Carrying a lower bound's operators from one geometry to the next: 5 electrons in 4 orbitals of HOO···CH₃···SiH₃ with C 3.60 Å from O5 and 1.91 Å from Si

The reacting complex HOO···CH₃···SiH₃, with C 3.60 Å from O5 and 1.91 Å from Si, in a straight line. We keep 5 electrons in 4 localized ROHF/6-31G orbitals of the doublet, and freeze the other 38. Filled in the mean field: 1 = σ(C–Si), 2 = sp(O6). Half filled: 3 = p(O5). Empty: 4 = σ*(C–Si).

Let a_p and b_p remove an up and a down electron from orbital p, and E_pq = a_p†a_q + b_p†b_q. Then H = Σ h_pq E_pq + ½ Σ (pq|rs) (E_pq E_rs − δ_qr E_ps) is defined by these rounded integrals, with h_pq = h_qp and (pq|rs) = (qp|rs) = (rs|pq). Any others are set to zero. That can drop small repulsion integrals, apart from their mean field, which we add to h. With that and the rounding, this H is only a model of the active space. Energies are in millihartree.
h11 = −1488, h22 = −2364, h33 = −1574, h44 = −784, h12 = 3, h13 = −7, h14 = −120, h23 = −24, h24 = −2
(11|11) = 569, (11|22) = 115, (11|33) = 125, (11|44) = 464, (22|22) = 882, (22|33) = 340, (22|44) = 108, (33|33) = 805, (33|44) = 117, (44|44) = 425
(14|14) = 108, (23|23) = 21
(11|13) = −7, (11|14) = 74, (22|13) = 3, (22|14) = 14, (22|23) = 82, (22|24) = 2, (33|13) = 8, (33|14) = 18, (33|23) = −58, (33|34) = −7, (44|13) = −5, (44|14) = 50
(14|34) = −2

E₀ is the lowest energy of this finite-basis H for 5 electrons with total spin 1/2. ⟨H⟩ is linear in the moments γ_pq = ⟨E_pq⟩ and Γ(pq|rs) = ⟨E_pq E_rs⟩ − δ_qr γ_ps, the spin-free one- and two-electron reduced density matrices (RDMs). As H is real, we can take the state to be real, with γ_pq = γ_qp and Γ(pq|rs) = Γ(rs|pq) = Γ(qp|sr). Minimizing ⟨H⟩ over all values of the moments that meet a chosen set of necessary conditions is a semidefinite program, and gives a lower bound (the variational 2-RDM method, or bootstrap).

Our operators are the excitations E_pq, the triplet excitations M_pq = √6 b_p†a_q, the singlet pairs S_pq = b_q a_p + b_p a_q, the triplet pairs T_pq = √6 a_q a_p, the hole pairs S† and T†, and c_p = √2 a_p and c†. The square roots only clear fractions. Averaging a state over all directions of its spin leaves γ and Γ unchanged, so we always do so, for trial states too. Then γ and Γ determine the averages of our operators' products. Normal ordering gives
⟨E_pq†E_rs⟩ = δ_pr γ_qs + Γ(qp|rs)
⟨M_pq†M_rs⟩ = 3δ_pr γ_qs − Γ(qp|rs) − 2Γ(qs|rp)
⟨S_pq†S_rs⟩ = Γ(pr|qs) + Γ(ps|qr)
For holes, add 2δ_pq w_rs + 2δ_rs w_pq − δ_ps w_rq − δ_rq w_ps to each Γ(pq|rs), where w = δ − γ.

The N-representability conditions that we impose are:
- Sum rules, two for the number of electrons and one for the total spin: Σ γ_pp = 5, Σ_r Γ(pq|rr) = 4γ_pq and Σ Γ(pq|qp) = −4.
- Box bounds: 0 ≤ γ_pp ≤ 2, 0 ≤ Γ(pp|qq) ≤ 4, and any other γ is within ±1 and Γ within ±2.
- ⟨A†A⟩ ≥ 0 for each single operator A above.
- The square O†O has ⟨O†O⟩ ≥ 0 for every real combination O of the operators in a chosen basis, so that their moment matrix ⟨A†B⟩ is positive semidefinite. It has a block for each type of operator, and the constant 1 counts as type E. Complete blocks give the P (S, T), Q (S†, T†) and G (E, M) conditions.

This H is small enough to diagonalize, so we do that first. To make a trial state, we take the main kets of the exact lowest state, and optimize and round their amplitudes. This trial state, which we don't normalize, gives an upper bound. In its kets, pq creates the singlet pair a_p†b_q† + a_q†b_p†, pp creates a_p†b_p†, and a lone p creates a_p†.
ψ = 100|11 22 3⟩ − 9|22 44 3⟩
Its energy is U ≈ −6467.481, and its correlation energy, counted from its first ket, is 9.5. The orbitals hold 1.98, 2.00, 1.00 and 0.02 electrons. By the gap we mean U minus the lower bound, and by a gain or loss a rise or fall of the lower bound. We also solve with complete blocks beforehand, and use that bound and E₀ to judge our progress and decide when to stop.

We start with an empty basis. The bound is then −7846.

At each step we look for single operators or small groups that would rule out the current minimizer, and shortlist them, mainly by cheap estimates that use ψ. We try each candidate by solving again, and keep the one that raises the bound most per operator. Those that we show or work through are picked afterwards: the winner, and a sample that favours large gains and violations. Choices are made before rounding, and ties or very near ties are broken arbitrarily. Gains, losses and computed bounds follow from the rounded gaps, so a very small gain or loss shows as zero. Moments, matrix entries, weights and other diagnostics are each rounded from unrounded values, so they can disagree in the last digits, or show as zero when small. Numbers are computed in floating point unless they are called proved. Proved bounds are rounded outwards, and the windows between them come from the printed numbers, as do percentages. By the minimizer we mean the optimal moments, taken near their analytic centre if they aren't unique.

In tables, O combines the new operators, and perhaps some already in the basis, so that its square has a negative average at the minimizer.

Steps 1 to 16, showing only what we keep:
step | gap | add | O | ⟨O†O⟩ | in ψ | gain
1 | 1379 | M22, M23, M33 | M23 − 0.9 M22 + 0.4 M33 | −21 | 0.5 | 488
2 | 891 | S11†, S14†, S44† | S11† + S14† + 0.7 S44† | −17 | 1.5 | 488
3 | 403 | M32 | M23 − 0.8 M32 | −7.7 | 1.9 | 144
4 | 259.2 | S13† | S11† − S13† | −8.0 | 0.04 | 41.1
5 | 218.1 | E41, E44 | E44 + 0.6 E41 | −1.8 | 0.75 | 60.3
6 | 157.8 | E13 | E13 − E44 | −3.9 | 0.04 | 37.7
7 | 120.1 | E33 | E13 + 0.8 E33 | −2.5 | 0.65 | 21.7
8 | 98.4 | E43 | E43 − 0.8 E33 − 0.8 E41 | −6.1 | 2.9 | 27.5
9 | 70.9 | E14 | E14 + 0.8 E33 − 0.5 E43 | −1.3 | 0.90 | 12.7
10 | 58.2 | M24 | M22 − M24 | −18 | 0 | 12.0
11 | 46.2 | E34 | E34 − 0.7 E33 | −1.3 | 0.50 | 8.4
12 | 37.8 | E11 | E13 + 0.7 E33 − 0.6 E11 | −1.4 | 0.26 | 11.9
13 | 25.92 | E23 | E23 + E44 | −0.53 | 0.032 | 19.13
14 | 6.79 | E12 | E12 + E44 | −2.0 | 0.05 | 3.13
15 | 3.66 | E21 | E21 + 0.9 E33 − 0.5 E11 | −0.44 | 0.016 | 2.86
16 | 0.803 | 1 | E34 − 0.8 E33 + 0.8 | −0.018 | 0.0080 | 0.506

With 21 operators added, the gap is 0.297. We stop here, and accept this gap against the 0.025 that complete blocks would leave. We try removing each operator in turn, but drop none.

The dual solution is a certificate: it writes ⟨H⟩ as the bound plus nonnegative terms, such as weighted squares. A term's slack is its value in ψ, so the slacks add up to the gap and show where the bound, or ψ, falls short. In a tight certificate, an operator's square can therefore have a large weight only if the operator nearly annihilates ψ. A certificate's split into squares isn't unique, so squares that we quote in different places can come from different splits.

The sum-of-squares certificate for the conditions that we chose, rounded to rational numbers and verified in exact arithmetic, proves E₀ ≥ −6467.779. These are some of its main squares:
weight | operator | slack
230 | S11† + 0.09 S44† + 0.05 S14† + … | 0.003
204 | M23 − 0.2 M22 + … | 0.186
152 | E14 + 0.21 E11 + 0.2 E44 − 0.43 + … | 0.046
106 | E44 + 0.97 E11 + 0.37 E23 − 1.71 + … | 0.012
To see why S11† and S44† go together, note that S11†|22 44 3⟩ = S44†|11 22 3⟩. These kets have amplitudes −9 and 100 in ψ, so they cancel in S11† + 0.09 S44†. Its square averages to 0 in ψ, against 0.032 for S11† alone.
Since M23 puts an electron into the nearly full sp(O6), it nearly annihilates ψ, and its square averages to about 0 there.
The sum E11 + E44 counts the electrons in σ(C–Si) and σ*(C–Si) together, and that number fluctuates much less than its parts: its variance is 0 in ψ, against 0.032 for E11 alone.

With the trial state, we have proved −6467.779 ≤ E₀ ≤ −6467.481, a window of 0.298, or 3.1% of ψ's correlation energy. Our earlier diagonalization gave E₀ ≈ −6467.505, so the lower bound is off by 0.274 and the upper by 0.024.

The next geometry: 5 electrons in 4 orbitals of HOO···CH₃···SiH₃ with C 1.83 Å from O5 and 2.28 Å from Si. The orbitals are now 1 = σ(O5–C–Si), 2 = sp(O6), 3 = p(O5) − sp(Si), 4 = σ*(C–Si). We number each geometry's orbitals to match the last as well as we can, by their names, integrals and mean-field density, and carry each operator over by those numbers. H now has these integrals:
h11 = −1576, h22 = −2447, h33 = −1576, h44 = −1039, h12 = −58, h13 = 250, h14 = 143, h23 = −29, h24 = −17, h34 = 119
(11|11) = 405, (11|22) = 203, (11|33) = 340, (11|44) = 397, (22|22) = 892, (22|33) = 284, (22|44) = 180, (33|33) = 549, (33|44) = 288, (44|44) = 431
(13|13) = 111, (14|14) = 99, (23|23) = 8, (34|34) = 50
(11|12) = −3, (11|13) = 15, (11|14) = −57, (11|23) = −11, (11|34) = −18, (22|12) = 5, (22|13) = −58, (22|14) = −23, (22|23) = 59, (22|24) = 11, (22|34) = −41, (33|12) = 12, (33|13) = −148, (33|14) = −10, (33|23) = −18, (33|24) = 8, (33|34) = −98, (44|12) = −6, (44|13) = 43, (44|14) = −78, (44|23) = −9, (44|34) = −6
(12|13) = −10, (12|34) = −5, (13|23) = 5, (13|24) = −6, (13|34) = 63, (14|24) = −4, (14|34) = 32, (23|34) = 3, (24|34) = −5

As before, we first diagonalize H, solve with complete blocks, and make a trial state:
ψ = 200|11 22 3⟩ − 35|13 22 4⟩ − 25|22 44 3⟩ + 20|11 22 4⟩ − 19|14 22 3⟩ + 14|22 33 1⟩ + 9|22 44 1⟩ − |12 44 3⟩
Its energy is U ≈ −6413.888, and its correlation energy, counted from its first ket, is 30. The orbitals hold 1.92, 2.00, 0.99 and 0.08 electrons, each rounded separately.

With the same 21 operators, the bound is −6842 and the gap is 428. This is what removing some of them would lose, for the last H and for this one:
operator | loss before | loss now
E12 | 0.182 | 57
E14 | 10.18 | 141
E21 | 0.765 | 114
E23 | 18.76 | 63
E33 | 50.1 | 539
E34 | 15.17 | 541
E41 | 0.900 | 23
E43 | 0.266 | 310
S11† | 7.63 | 25

Step 1. The gap is 428. We try 27 candidates, and show 10.
Slack in each block or other part of the certificate, leaving out any that rounds to zero: box bounds 362, single operators 1, E 59, M 4, S† 2.
Terms with most slack, taking at most one from each block: 111(2 + Γ(13|13)) has 222.
(a) The minimizer has Γ(13|23) = −2 (0.00 in ψ; coefficient 10 in ⟨H⟩, counting every term with this moment), γ11 = 1.14, γ33 = 1.64, Γ(11|33) = 1.79, Γ(13|31) = −0.77, Γ(22|33) = 3.25 and Γ(23|32) = −1.62. For O = M23 − M31,
⟨O†O⟩ = [3γ33 − 2Γ(22|33) − Γ(23|32)] + [3γ11 − 2Γ(11|33) − Γ(13|31)] + 6Γ(13|23) = 0.04 + 0.61 − 12.00 = −11.35, against 2.9 in ψ.
Adding M31 would constrain Γ(13|24) and Γ(13|23), whose box-bound terms have slack 24 + 20 = 44. It gains 42.
(b) For O = E23 + 0.9 E31,
⟨O†O⟩ = [γ33 + Γ(23|32)] + 0.81[γ11 + Γ(13|31)] + 1.8Γ(13|23) = 0.02 + 0.30 − 3.60 = −3.28, against 0.82 in ψ.
Adding E31 would constrain Γ(13|13) and Γ(13|23), whose box-bound terms have slack 222 + 20 = 242. It gains 279.
(c) The minimizer has Γ(13|24) = 2 (0.00 in ψ; coefficient −12 in ⟨H⟩) and Γ(13|42) = 2 (0.00 in ψ; coefficient −12 in ⟨H⟩). For A = E31, B = E13, C = E24 and D = E42,
⟨A†A⟩ = γ11 + Γ(13|31) = 0.37
⟨A†B⟩ = Γ(13|13) = −2, ⟨B†B⟩ = γ33 + Γ(13|31) = 0.87
⟨A†C⟩ = Γ(13|24) = 2, ⟨B†C⟩ = Γ(13|42) = 2, ⟨C†C⟩ = γ44 + Γ(24|42) = 0
⟨A†D⟩ = Γ(13|42) = 2, ⟨B†D⟩ = Γ(13|24) = 2, ⟨C†D⟩ = Γ(24|24) = 0, ⟨D†D⟩ = γ22 + Γ(24|42) = 1.76
So O = A + 0.9B − 0.9C − 0.6D has ⟨O†O⟩ = −13, against 1.8 in ψ.
Adding E24, E31 and E42 would constrain Γ(13|13), Γ(13|24), Γ(13|42), Γ(24|34) and 4 more, whose box-bound terms have slack 222 + 24 + 24 + 20 + 72 = 362. They gain 403, and separately they gain 100, 279 and 88.
Gains from other candidates: M13 → 42; M14 and M42 → 84; M21 → 0; M41 → 40; S11 and S33 → 127; S24† → 16; S33† → 262.
We keep E31, which moves an electron from σ(O5–C–Si) to p(O5) − sp(Si). Note that E34|13 22 4⟩ = E31|11 22 3⟩ and E34|14 22 3⟩ = E31|11 22 3⟩. In ψ, |13 22 4⟩, |14 22 3⟩ and |11 22 3⟩ have amplitudes −35, −19 and 200, so they cancel in E34 + 0.27 E31. Its square averages to 0.015 in ψ, against 0.10 for E34 alone. The new certificate has E31 in the square of E13 + 0.68 E34 − 0.44 E33 + 0.39 E31 + …, with weight 141, and its cross terms with E31 supply all of the coefficient 111 of Γ(13|13) in ⟨H⟩.

Step 2. The gap is 148.9. We try 25 candidates, and show 6.
Slack by part: box bounds 120, E 26, M 2, S† 1.
Terms with most slack: 12(2 − Γ(13|24)) has 24; 12(2 − Γ(13|42)) has 24.
The off-diagonal moments that lower the minimizer's energy most, relative to ψ, are γ13 = −0.16 (−0.09 in ψ; coefficient 500 in ⟨H⟩), Γ(13|13) = −0.27 (0.00 in ψ; coefficient 111 in ⟨H⟩), Γ(13|24) = 2 (0.00 in ψ; coefficient −12 in ⟨H⟩) and Γ(13|42) = 2 (0.00 in ψ; coefficient −12 in ⟨H⟩).
add | O | ⟨O†O⟩ | in ψ | gain
E24 | E14 − E24 | −3.9 | 0.03 | 124.1
E42 | E14 + E34 − E42 | −6.0 | 2.0 | 106.0
M41 | M24 + 0.6 M41 | −5.2 | 2.0 | 38.3
M44 | M23 + M44 | −7.7 | 0.16 | 20.0
S23† | S23† − 0.6 S44† | −3.5 | 1.3 | 43.4
S24† | S14† − S24† | −3.9 | <0.01 | 16.2
We keep E24, which moves an electron from σ*(C–Si) to sp(O6). Since E24 puts an electron into the nearly full sp(O6), it nearly annihilates ψ, and its square averages to about 0 there. The new certificate has E24 in the square of E24 − 0.1 E11 − 0.05 E13 + 0.24 + …, with weight 121, and its cross terms with E24 supply all of the coefficient −12 of Γ(13|42) in ⟨H⟩.

Step 3. The gap is 24.82. We try 24 candidates, and show 8.
Slack by part: E 23.8, M 0.2, S† 0.8.
Terms with most slack: the square of E13 + 0.43 E44 − 0.4 E33 − 0.27 E14 + … with weight 159 has 17.
add | O | ⟨O†O⟩ | in ψ | gain
M13, M31, M34 | M13 + M34 − 0.3 M31 | −0.53 | 0.33 | 8.66
M13, M34 | M34 + 0.6 M13 | −0.14 | 0.15 | 3.73
M34 | M23 + 0.8 M34 − 0.1 M33 | −0.018 | 0.044 | 0.16
S11, S33, S44 | S44 + 0.8 S33 + 0.3 S11 | −0.74 | 0.15 | 6.43
S12† | S12† − 0.9 S11† − 0.2 S44† | −0.085 | 0.026 | 0.25
S22† | S22† + 0.8 S11† + 0.14 S44† | −0.019 | 0.0063 | 0.05
S24† | S24† + 0.8 S14† + 0.6 S13† | −0.036 | 0.014 | 0.24
S33† | S33† + 0.9 S11† | −0.89 | 0.092 | 16.91
We keep S33†, which puts a singlet pair into p(O5) − sp(Si).

Step 4. The gap is 7.91. We try 23 candidates, and show 11.
Terms with most slack: the square of E34 + 0.79 E14 + 0.6 E13 − 0.69 + … with weight 98 has 2.3; the square of S11† + 0.8 S13† + 0.2 S44† + 0.19 S14† + … with weight 26 has 1.3.
(a) The minimizer has Γ(14|14) = −0.31 (−0.23 in ψ; coefficient 99 in ⟨H⟩) and Γ(24|34) = 0.021 (0.000 in ψ; coefficient −10 in ⟨H⟩). For A = S23†, B = S11†, C = S33† and D = S44†,
⟨A†A⟩ = 2 − γ22 − γ33 + Γ(22|33) + Γ(23|32) = 0.0006
⟨A†B⟩ = 2Γ(12|13) = −0.0022, ⟨B†B⟩ = 4 − 4γ11 + 2Γ(11|11) = 0.118
⟨A†C⟩ = −2γ23 + 2Γ(23|33) = 0.007, ⟨B†C⟩ = 2Γ(13|13) = −0.021, ⟨C†C⟩ = 4 − 4γ33 + 2Γ(33|33) = 0.070
⟨A†D⟩ = 2Γ(24|34) = 0.042, ⟨B†D⟩ = 2Γ(14|14) = −0.620, ⟨C†D⟩ = 2Γ(34|34) = −0.048, ⟨D†D⟩ = 4 − 4γ44 + 2Γ(44|44) = 3.62
So O = A − 0.9B − 0.4C − 0.2D has ⟨O†O⟩ = −0.012, against 0.039 in ψ.
Adding S23† gains 0.07.
(b) The minimizer has Γ(11|33) = 1.86 (1.91 in ψ). For A = S13† and B = S34†,
⟨A†A⟩ = 2 − γ11 − γ33 + Γ(11|33) + Γ(13|31) = 0.041
⟨A†B⟩ = −γ14 + Γ(13|34) + Γ(14|33) = −0.245, ⟨B†B⟩ = 2 − γ33 − γ44 + Γ(33|44) + Γ(34|43) = 1.02
So O = A + 0.2B has ⟨O†O⟩ = −0.016, against 0.011 in ψ.
Adding S34† gains 2.69.
Gains from other candidates: E32 → 0.32; M12 → 0.13; M14 and M41 → 1.38; M14, M41 and M43 → 2.03; M34 → 0.12; M41 → 0.07; S11 and S44 → 2.30; S12† → 0.26; S22† → 0.27.
We keep S34†, which puts a singlet pair into p(O5) − sp(Si) and σ*(C–Si). Note that S13†|13 22 4⟩ = 2 S34†|11 22 3⟩ and S13†|14 22 3⟩ = −S34†|11 22 3⟩. In ψ, |13 22 4⟩, |14 22 3⟩ and |11 22 3⟩ have amplitudes −35, −19 and 200, so they cancel in S13† + 0.26 S34†. Its square averages to 0.0075 in ψ, against 0.077 for S13† alone. The new certificate has S34† in the square of S13† − 0.27 S33† + 0.2 S34† − 0.1 S14† + …, with weight 137, and its cross terms with S34† supply 54 of the coefficient 126 of Γ(13|34) in ⟨H⟩.

With 4 operators added, the gap is 5.22. We stop here, and accept this gap against the 1.776 that complete blocks would leave. We try removing each operator in turn, and drop M22, M33 and S14†, which add little. The gap is then 5.33.

The sum-of-squares certificate for the conditions that we chose, rounded to rational numbers and verified in exact arithmetic, proves E₀ ≥ −6419.22. These are some of its main squares:
weight | operator | slack
419 | E44 + 0.98 E11 + 0.56 E33 − 2.52 + … | 0.6
191 | E14 + 0.19 E34 + 0.16 E41 − 0.24 + … | 1.0
148 | S13† − 0.28 S33† + 0.18 S34† − 0.06 S11† + … | 0.4
58 | S11† + 0.39 S33† + 0.17 S44† + … | 0.7
The sum E11 + E44 counts the electrons in σ(O5–C–Si) and σ*(C–Si) together, and that number fluctuates much less than its parts: its variance is 0.016 in ψ, against 0.11 for E44 alone.

With the trial state, we have proved −6419.22 ≤ E₀ ≤ −6413.88, a window of 5.34, or 18% of ψ's correlation energy. Our earlier diagonalization gave E₀ ≈ −6414.08, so the lower bound is off by 5.14 and the upper by 0.20.

The next geometry: 5 electrons in 4 orbitals of HOO···CH₃···SiH₃ with C 1.65 Å from O5 and 2.56 Å from Si. The orbitals are now 1 = σ(C–O5), 2 = sp(O6), 3 = sp(Si), 4 = σ*(C–O5). H now has these integrals:
h11 = −2264, h22 = −2478, h33 = −1011, h44 = −1376, h12 = −53, h13 = −106, h14 = 123, h23 = 12, h24 = −8, h34 = 223
(11|11) = 711, (11|22) = 300, (11|33) = 212, (11|44) = 564, (22|22) = 900, (22|33) = 142, (22|44) = 252, (33|33) = 382, (33|44) = 251, (44|44) = 572
(13|13) = 25, (14|14) = 156, (34|34) = 33
(11|12) = −9, (11|13) = 83, (11|14) = −98, (11|23) = −3, (11|34) = −100, (22|12) = 4, (22|13) = 26, (22|14) = −28, (22|23) = −8, (22|24) = 8, (22|34) = −36, (33|12) = −2, (33|13) = −28, (33|14) = 20, (33|23) = 2, (33|34) = 39, (44|12) = −8, (44|13) = 33, (44|14) = 25, (44|24) = −5, (44|34) = −72
(13|14) = −49, (13|34) = −21, (14|23) = 2, (14|24) = −5, (14|34) = 20

As before, we first diagonalize H, solve with complete blocks, and make a trial state:
ψ = 100|11 22 3⟩ − 11|22 44 3⟩ − 4|22 33 4⟩ − 4|22 34 1⟩ + 2|22 33 1⟩ + 2|22 44 1⟩
Its energy is U ≈ −7021.410, and its correlation energy, counted from its first ket, is 20. The orbitals hold 1.97, 2.00, 1.00 and 0.03 electrons.

With the same 22 operators, the bound is −7029.67 and the gap is 8.26. This is what removing some of them would lose, for the last H and for this one:
operator | loss before | loss now
1 | 290.9 | 35.6
E12 | 8.38 | 11.04
E21 | 25.2 | 25.9
E31 | 59.4 | 2.82
E34 | 234.7 | 166.7
M23 | 15.92 | 0.02
S13† | 5.31 | 1.51

Step 1. The gap is 8.26. We try 24 candidates.
Slack by part: single operators 0.9, E 5.5, S† 1.9.
Terms with most slack: the square of E14 + 0.43 E34 + 0.31 E33 − 0.25 E11 + … with weight 202 has 2.7; the square of S13† + 0.44 S11† − 0.13 S34† + 0.13 S33† + … with weight 82 has 1.2.
As a check, we then solve for each operator not yet in block E, with these gains: E22 → 0.00; E32 → 0.06; E42 → 0.22.
And for each not yet in block M: M11 → 0.01; M12 → 0.00; M13 → 0.01; M14 → 0.02; M21 → 0.00; M22 → 0.00; M31 → 0.02; M33 → 0.00; M34 → 0.00; M41 → 0.13; M42 → 0.00; M43 → 0.00; M44 → 0.00.
And for each not yet in block S†: S12† → 0.32; S14† → 3.08; S22† → 0.03; S23† → 0.01; S24† → 0.03.
The best of these is also the best of our candidates. We keep S14†, which puts a singlet pair into σ(C–O5) and σ*(C–O5).

Step 2. The gap is 5.18. We try 24 candidates, and show 9.
Terms with most slack: the square of E34 + 0.62 E33 − 0.61 E13 − 0.96 + … with weight 86 has 1.8; the square of M11 with weight 89 has 1.1.
(a) The minimizer has Γ(14|24) = 0.06 (0.00 in ψ; coefficient −10 in ⟨H⟩) and Γ(11|44) = 0.019 (0.004 in ψ). For A = M14, B = M24 and C = M41,
⟨A†A⟩ = 3γ44 − 2Γ(11|44) − Γ(14|41) = 0.077
⟨A†B⟩ = −2Γ(12|44) − Γ(14|42) = 0.008, ⟨B†B⟩ = 3γ44 − 2Γ(22|44) − Γ(24|42) = 0.00
⟨A†C⟩ = −3Γ(14|14) = 0.72, ⟨B†C⟩ = −3Γ(14|24) = −0.17, ⟨C†C⟩ = 3γ11 − 2Γ(11|44) − Γ(14|41) = 5.87
So O = A − 0.9B − 0.15C has ⟨O†O⟩ = −0.067, against 0.020 in ψ.
Adding M14 and M41 gains 0.44, and separately they gain 0.01 and 0.13.
(b) The minimizer has Γ(34|34) = −0.076 (0.00 in ψ; coefficient 33 in ⟨H⟩), Γ(33|33) = 0 and Γ(44|44) = 0.01. For O = S33 + 0.9 S44,
⟨O†O⟩ = 2Γ(33|33) + 1.62Γ(44|44) + 3.6Γ(34|34) = 0.00 + 0.02 − 0.27 = −0.25, against 0.050 in ψ.
Adding S33 and S44 gains 0.58.
(c) The minimizer has Γ(11|11) = 1.97, Γ(13|13) = 0.01 and Γ(14|14) = −0.24. For O = S44 + 0.9 S33 + 0.1 S11,
⟨O†O⟩ = 2Γ(44|44) + 1.62Γ(33|33) + 0.02Γ(11|11) + 3.6Γ(34|34) + 0.4Γ(14|14) + 0.36Γ(13|13) = 0.02 + 0.00 + 0.04 − 0.27 − 0.10 + 0.00 = −0.31, against 0.011 in ψ.
Adding S11, S33 and S44 gains 0.84.
Gains from other candidates: M14, M33 and M41 → 0.81; S11 and S44 → 0.47; S13, S33 and S44 → 0.91; S12† → 0.33; S22† → 0.03; S24† → 0.27.
We keep S12†, which puts a singlet pair into σ(C–O5) and sp(O6).

Steps 3 to 6, showing only what we keep:
step | gap | add | O | ⟨O†O⟩ | in ψ | gain
3 | 4.85 | M14, M31, M33, M41 | M14 − 0.1 M41 + 0.06 M33 + 0.04 M31 | −0.023 | 0.0031 | 1.32
4 | 3.53 | S33, S44 | S33 + 0.9 S44 | −0.27 | 0.050 | 0.97
5 | 2.564 | M43 | M14 − 0.1 M41 + 0.06 M31 − 0.06 M43 + 0.05 M33 | −0.0088 | 0.0068 | 0.601
6 | 1.963 | M13 | M23 − 0.9 M14 + 0.3 M13 + 0.1 M41 − 0.05 M31 − 0.05 M33 | −0.0054 | 0.0075 | 0.410

With 10 operators added, the gap is 1.553. We stop here, and accept this gap against the 0.446 that complete blocks would leave. We try removing each operator in turn, and drop M23 and M32, which add little. The gap is then 1.579.

The sum-of-squares certificate for the conditions that we chose, rounded to rational numbers and verified in exact arithmetic, proves E₀ ≥ −7022.990. These are some of its main squares:
weight | operator | slack
454 | E33 + 0.71 E11 + 0.7 E44 − 2.42 + … | 0.17
211 | E11 + 0.98 E44 − 0.42 E34 − 2 + … | 0.06
184 | M14 − 0.16 M13 − 0.12 M41 + 0.05 M31 + … | 0.32
76 | E14 + 0.18 E34 + 0.17 E13 + 0.11 E41 + … | 0.08

With the trial state, we have proved −7022.990 ≤ E₀ ≤ −7021.410, a window of 1.580, or 7.9% of ψ's correlation energy. Our earlier diagonalization gave E₀ ≈ −7021.658, so the lower bound is off by 1.332 and the upper by 0.248.

The next geometry: 5 electrons in 4 orbitals of HOO···CH₃···SiH₃ with C 1.46 Å from O5 and 4.05 Å from Si. H now has these integrals:
h11 = −2484, h22 = −2476, h33 = −797, h44 = −1388, h12 = −47, h13 = −18, h14 = 153, h24 = −5, h34 = 38
(11|11) = 800, (11|22) = 308, (11|33) = 122, (11|44) = 666, (22|22) = 903, (22|33) = 101, (22|44) = 275, (33|33) = 395, (33|44) = 137, (44|44) = 640
(14|14) = 177
(11|12) = −14, (11|13) = 14, (11|14) = −112, (11|24) = 2, (11|34) = −16, (22|12) = 5, (22|13) = 4, (22|14) = −28, (22|24) = 3, (22|34) = −6, (33|13) = −4, (33|14) = 15, (33|34) = 11, (44|12) = −11, (44|13) = 9, (44|14) = −19, (44|34) = −13
(12|14) = 2, (13|14) = −6, (14|24) = −6, (14|34) = 4

As before, we first diagonalize H, solve with complete blocks, and make a trial state:
ψ = 500|11 22 3⟩ − 46|22 44 3⟩ + 4|14 22 3⟩ − 3|12 44 3⟩
Its energy is U ≈ −7352.358, and its correlation energy, counted from its first ket, is 16.4. The orbitals hold 1.98, 2.00, 1.00 and 0.02 electrons.

With the same 30 operators, the bound is −7352.564 and the gap is 0.206. This is what removing some of them would lose, for the last H and for this one:
operator | loss before | loss now
E14 | 23.55 | 5.66
E21 | 23.80 | 15.45
E24 | 52.6 | 12.06
E33 | 147.1 | 41.5
E43 | 0.151 | 0.001
M31 | 1.54 | 0.031
M41 | 2.66 | 0.240
S12† | 0.074 | 0.008
S13† | 2.15 | 0.112
S34† | 0.218 | 0.002

We add nothing here, and accept this gap against the 0.049 that complete blocks would leave. We try removing each operator in turn, and drop E23, E31, E43, M33, S33 and S44, which add little. The gap is then 0.213.

The sum-of-squares certificate for the conditions that we chose, rounded to rational numbers and verified in exact arithmetic, proves E₀ ≥ −7352.571. These are some of its main squares:
weight | operator | slack
396 | E11 + 0.99 E44 + 0.65 E33 − 2.65 + … | 0.018
298 | M14 − 0.09 M41 + … | 0.103
25 | S12† − 0.51 S11† − 0.06 S44† + … | 0.003
11 | S11† + 0.12 S13† + 0.09 S44† + … | 0.002

With the trial state, we have proved −7352.571 ≤ E₀ ≤ −7352.357, a window of 0.214, or 1.3% of ψ's correlation energy. Our earlier diagonalization gave E₀ ≈ −7352.407, so the lower bound is off by 0.164 and the upper by 0.050.

Here is a summary, with the gap that each H has if we give it the final basis, or complete blocks:
C–O5 minus C–Si in Å | gap at first | added | dropped | kept | gap then | with the final basis | with complete blocks
1.69 | 1379 | 21 | 0 | 21 | 0.297 | 650 | 0.025
−0.45 | 428 | 4 | 3 | 22 | 5.33 | 515 | 1.776
−0.91 | 8.26 | 10 | 2 | 30 | 1.579 | 70.8 | 0.446
−2.59 | 0.206 | 0 | 6 | 24 | 0.213 | 0.213 | 0.049